A donor in a prolate valley

The masses along x, y and z are 1, 1 and 20. In effective atomic units H = ½p_x² + ½p_y² + 0.025p_z² − 1/r. Enclose E, the lowest level with L_z = m = 0 and even parity under z → −z, in the 3D continuum.

Bounds are rounded outwards (lower ones down, upper ones up), and each ε up to which W ≥ 0 is proved is rounded down. Gaps and percentages come from the printed numbers.

Lowering every inverse mass to 0.05 leaves a Coulomb level with n = 1, so E ≥ −1/(2·0.05·1²) ≥ −10.000. The kinetic energy contains 0.025(p_x² + p_y² + p_z²) and 0.475(p_x² + p_y²). Each can take part of the charge, as a Coulomb problem in 3 and 2 dimensions with n ≥ 1 and 1/2. Shares in the ratio 0.05 : 0.2375 give E ≥ −1/0.575 ≥ −1.740. From above, the trial function e^(−λr) with nℓ = 1s has ⟨H⟩ = (41/120)λ² − λ, and λ = 1.5 gives E ≤ −0.731.

To prove E ≥ ε, show that H − ε has no negative eigenvalue. For a share t of the kinetic energy, write H − ε = [t(p² + λ²)/2 − 1/r] + W. The bracket is diagonal in the Sturmians, which are Coulomb functions with the common exponent λ and ⟨1/r⟩ = 1. Its entries are tλn − 1, with n = radial nodes + ℓ + 1, so only the first few are negative. W is a sum of squares ‖Xψ‖². Projecting each Xψ on a few Sturmians can only lower it, and leaves a finite matrix (Bazley–Fox).

Take t = 0.05, λ = 7.9 and ε = −1.561, so that W = 0.475(p_x² + p_y²) + 0.00075. Drop the last term, which is positive. Let c₁ to c₁₂ be ψ's coefficients on (nℓ) = 1s, 2s, 3s, 3d, 4s, 4d, 5s, 5d, 5g, 6s, 6d, 6g. The bracket is nonnegative on all others, and on these it gives
  −0.605c₁² − 0.21c₂² + 0.185c₃² + 0.185c₄² + 0.58c₅² + 0.58c₆² + 0.975c₇² + 0.975c₈² + 0.975c₉² + 1.37c₁₀² + 1.37c₁₁² + 1.37c₁₂².
Projected on n ≤ 5, the term in p_x² + p_y² adds
  2.430(c₁ + (31√2/68)c₂ − (3√3/34)c₃ + (21√6/68)c₄ − (4/17)c₅ + (7/17)c₆ − (5√5/34)c₇ + (5√14/68)c₈ − (5√6/68)c₁₀ + (√21/34)c₁₁)²
  + 3.421(c₂ + (25√6/93)c₃ − (5√3/93)c₄ − (8√2/31)c₅ + (14√2/31)c₆ − (5√10/31)c₇ + (5√7/31)c₈ − (5√3/31)c₁₀ + (√42/31)c₁₁)²
  + 4.035(c₃ − (√2/10)c₄ + (3√3/10)c₅ − (3√3/50)c₆ − (√15/5)c₇ + (√42/10)c₈ − (3√2/10)c₁₀ + (3√7/25)c₁₁)²
  + 3.753(c₄ + (2√6/15)c₆ − (√21/21)c₈ + (2√105/21)c₉ − (√14/35)c₁₁ + (√42/21)c₁₂)²
  + 3.753(c₅ − (1/5)c₆ − (√6/3)c₁₀ + (2√21/15)c₁₁)²
  + 3.602(c₆ − (√21/14)c₁₁ + (5√7/14)c₁₂)².
The sum has the diagonal 1.83, 4.22, 5.76, 5.44, 6.01, 6.58, 4.55, 3.66, 4.55, 4.94, 3.80, 4.94. Eliminating c₁₂ down to c₁ gives the pivots 4.94, 3.49, 2.89, 4.29, 2.91, 1.92, 3.18, 2.29, 2.27, 1.19, 0.850, 0.020. With no negative pivots, E ≥ −1.561.

Now every square is projected on n ≤ N + 1 and ℓ ≤ max ℓ + 1. The upper bound is Rayleigh–Ritz's on n ≤ N, with its own λ, and both are checked in interval arithmetic.
N | max ℓ | functions | λ | t | lower | upper | gap/binding | seconds, given λ
1 | 0 | 1 | 11 | 0.047 | −3.1 | −0.73 | 2.3 | 0.05
2 | 1 | 2 | 10 | 0.049 | −2.9 | −0.73 | 2.1 | 0.04
3 | 2 | 4 | 8 | 0.048 | −1.56 | −0.91 | 0.62 | 0.05
5 | 4 | 9 | 8 | 0.038 | −1.26 | −0.995 | 0.25 | 0.06
7 | 6 | 16 | 6 | 0.049 | −1.106 | −1.027 | 0.075 | 0.06
10 | 9 | 30 | 6 | 0.049 | −1.069 | −1.0422 | 0.025 | 0.06
14 | 10 | 54 | 8 | 0.032 | −1.0560 | −1.0485 | 0.0071 | 0.07
20 | 12 | 98 | 8 | 0.032 | −1.0524 | −1.05037 | 0.0019 | 0.08
28 | 15 | 168 | 10 | 0.021 | −1.05152 | −1.05090 | 5.9e-4 | 0.1
40 | 19 | 310 | 12 | 0.014 | −1.051213 | −1.051117 | 9.1e-5 | 0.2
56 | 24 | 572 | 15 | 0.0093 | −1.051159 | −1.051146 | 1.2e-5 | 0.8
The binding energy obeys 1.051146 ≤ −E ≤ 1.051159, and relative gaps use its lower end. The earlier lower bounds fall short of the best upper one by 851% (heaviest mass), 66% (split charge) and 49% (the worked projection).

At N = 40 and ε = −1.051213, W = 0.493(p_x² + p_y²) + 0.018p_z² + 0.043213. Without the term in p_x² + p_y², the bound is −23; without p_z², the bound is −1.28.

Keeping only the lowest angular momenta, at N = 40 and the same λ, with t searched afresh:
max ℓ | its weight in ψ at N = 56 (uncertified) | lower | upper
0 | 0.7346 | −2.7 | −0.73
2 | 0.1995 | −1.46 | −0.93
4 | 0.0485 | −1.150 | −1.006
6 | 0.0126 | −1.077 | −1.035
8 | 0.0035 | −1.0584 | −1.0456

At N = 40 and λ = 12, a small t leaves more Sturmians with tλn < 1, and a large t makes W ≥ 0 fail sooner:
t | 1/(tλ) | W ≥ 0 is proved up to ε = | lower
0.001 | 83.3 | −0.072 | none found
0.004 | 20.8 | −0.288 | −1.05145
0.008 | 10.4 | −0.576 | −1.051245
0.014 | 5.95 | −1.008 | −1.051213
0.028 | 2.98 | −2.016 | −2.017

The best Ritz function's moments (uncertified), with the first trial's in brackets, are ⟨1/r⟩ ≈ 2.10 (1.50), ⟨x² + y²⟩ ≈ 0.794 (0.889), ⟨z²⟩ ≈ 0.0409 (0.444), ⟨p_x² + p_y²⟩ ≈ 1.74 (1.50) and ⟨p_z²⟩ ≈ 7.29 (0.750).

Other levels, bounded the same way:
sector | level | lower | upper | level − E ≥ | ≤
m = 0, odd in z | 1 | −0.5127 | −0.5126 | 0.5384 | 0.5386
m = 1, even in z | 1 | −0.1843 | −0.1842 | 0.8668 | 0.8670
m = 1, odd in z | 1 | −0.1356 | −0.1355 | 0.9155 | 0.9157

Varying the mass along z:
mass along z | binding at least | at most
6 | 0.8256 | 0.8258
14 | 0.9854 | 0.9855
20 | 1.0511 | 1.0512
28 | 1.1116 | 1.1118